A particle in an undecomino with one partition

A B · ·
C D · ·
E F G ·
H I J K

A to K are unit squares. A wall of zero thickness stands between B and D. Bound the lowest eigenvalue λ of the continuum −∇² in the lettered region, with ψ = 0 on its walls. Then bound the probabilities of some well-occupied squares.

Bounds, including those on probabilities, are rounded outwards (lower ones down, upper ones up). Gaps and the probabilities' ranges come from the printed bounds.

Enlarging the region lowers λ, so the enclosing 4×4 box gives λ ≥ π²(1/16 + 1/16) ≥ 1.233. Rounding it into a disc of the same area 11 also lowers it (Faber–Krahn), so λ ≥ 2.4048²π/11 ≥ 1.651. Along a wall-to-wall chord of length ℓ, the kinetic energy is at least π²/ℓ² per unit probability. Summed over the axis-parallel chords through a point, 1/ℓ² is 1/16 + 1/16 = 1/8 in H; 1/16 + 1/9 = 25/144 in E and I; 1/9 + 1/9 = 2/9 in F; 1/16 + 1/4 = 5/16 in A, C and J; 1/9 + 1/4 = 13/36 in D and G; 1/16 + 1 = 17/16 in K; and no less in B. So λ ≥ π²/8 ≥ 1.233.

The inscribed 2×3 rectangle CDEFHI gives λ ≤ 13π²/36 ≤ 3.565. A better trial state mixes the normalized ground states of two rectangles, each extended by zero: u₁ on CDEFHI (2×3, level 3.565) and u₂ on EFGHIJ (3×2, level 3.565). Where they overlap, (∫uᵢuⱼ, ∫∇uᵢ·∇uⱼ) is (0.656, 1.44) for u₁u₂. These are rounded to the safe side, and ψ = u₁ + u₂ has ∫ψ² ≥ 3.312 and ∫|∇ψ|² ≤ 10.01, so λ ≤ 3.023.

Hersch's method gives each shared edge its own number p, and adds p∫ψ² over that edge to the energy on one side and −p∫ψ² on the other, which changes nothing in total. Each square then separates into intervals with these Robin coefficients at their ends (∞ at walls), and λ is at least the lowest square's level. The table gives each interval's two coefficients and its ground state, with rounded constants and coordinates measured within the square, and adds up the exact levels, each rounded down.

square | x ends: ground state | y ends: ground state | level ≥
A | (∞, 2.73): sin(2.42x) | (−1.92, ∞): sinh(1.82(1−y)) | 5.841 − 3.321 = 2.520
B | (−2.73, ∞): sinh(2.71(1−x)) | (∞, ∞): sin(πy) | −7.321 + 9.869 = 2.548
C | (∞, −0.09): sin(1.51x) | (−0.54, 1.92): sin(0.484(1−y) + 0.25) | 2.284 + 0.233 = 2.517
D | (0.09, ∞): sin(1.63(1−x)) | (−1.04, ∞): sinh(0.348(1−y)) | 2.644 − 0.121 = 2.523
E | (∞, −0.43): sin(1.24x) | (0.54, 0.54): cos(0.995y − 0.50) | 1.527 + 0.989 = 2.516
F | (0.43, 1.08): cos(1.13x − 0.36) | (0.43, 1.04): cos(1.12y − 0.37) | 1.272 + 1.247 = 2.519
G | (−1.08, ∞): sinh(0.494(1−x)) | (0.16, ∞): sin(1.67(1−y)) | −0.244 + 2.777 = 2.533
H | (∞, −0.54): sin(1.12x) | (∞, −0.54): sin(1.12y) | 1.259 + 1.259 = 2.518
I | (0.54, 0.55): cos(0.999x − 0.50) | (∞, −0.43): sin(1.24y) | 0.997 + 1.527 = 2.524
J | (−0.55, 2.73): sin(0.623(1−x) + 0.22) | (∞, −0.16): sin(1.46y) | 0.388 + 2.136 = 2.524
K | (−2.73, ∞): sinh(2.71(1−x)) | (∞, ∞): sin(πy) | −7.321 + 9.869 = 2.548

Hence λ ≥ 2.516, set by E. Subdividing tightens this. Each row below uses the optimal p on its grid for the lower bound, and Rayleigh–Ritz with piecewise biquadratic functions for the upper one. Graded parts grow as 1:3:5:… from both ends.

parts per side | numbers p | functions | lower | upper | gap/upper | time
1 | 13 | 27 | 2.521 | 2.712 | 7.0% | 8 ms
2 equal | 70 | 141 | 2.595 | 2.688 | 3.5% | 20 ms
4 equal | 316 | 633 | 2.636 | 2.680 | 1.6% | 40 ms
8 equal | 1336 | 2673 | 2.657 | 2.677 | 0.75% | 0.1 s
8 graded | 1336 | 2673 | 2.664 | 2.675 | 0.41% | 0.1 s
16 graded | 5488 | 10977 | 2.6715 | 2.6745 | 0.11% | 0.6 s

The certificate's 2.516 closes 85% of the gap between Faber–Krahn's 1.651 and the upper bound 2.6745.

Add a potential ±v where the ground state has probability P. As a trial state it gives λ(±v) ≤ λ ± vP, so with λ ≤ 2.6745, Hersch's lower bounds on λ(+v) and λ(−v) confine P.

place | v | λ(+v) ≥ | λ(−v) ≥ | proved range of P | best trial state
F | 0.5 | 2.8448 | 2.4846 | 34.0% to 38.0% | 36.0%
E | 0.5 | 2.7509 | 2.5797 | 15.2% to 19.0% | 17.1%
I | 0.5 | 2.7503 | 2.5803 | 15.1% to 18.9% | 17.0%
H | 1 | 2.7272 | 2.5997 | 5.2% to 7.5% | 6.4%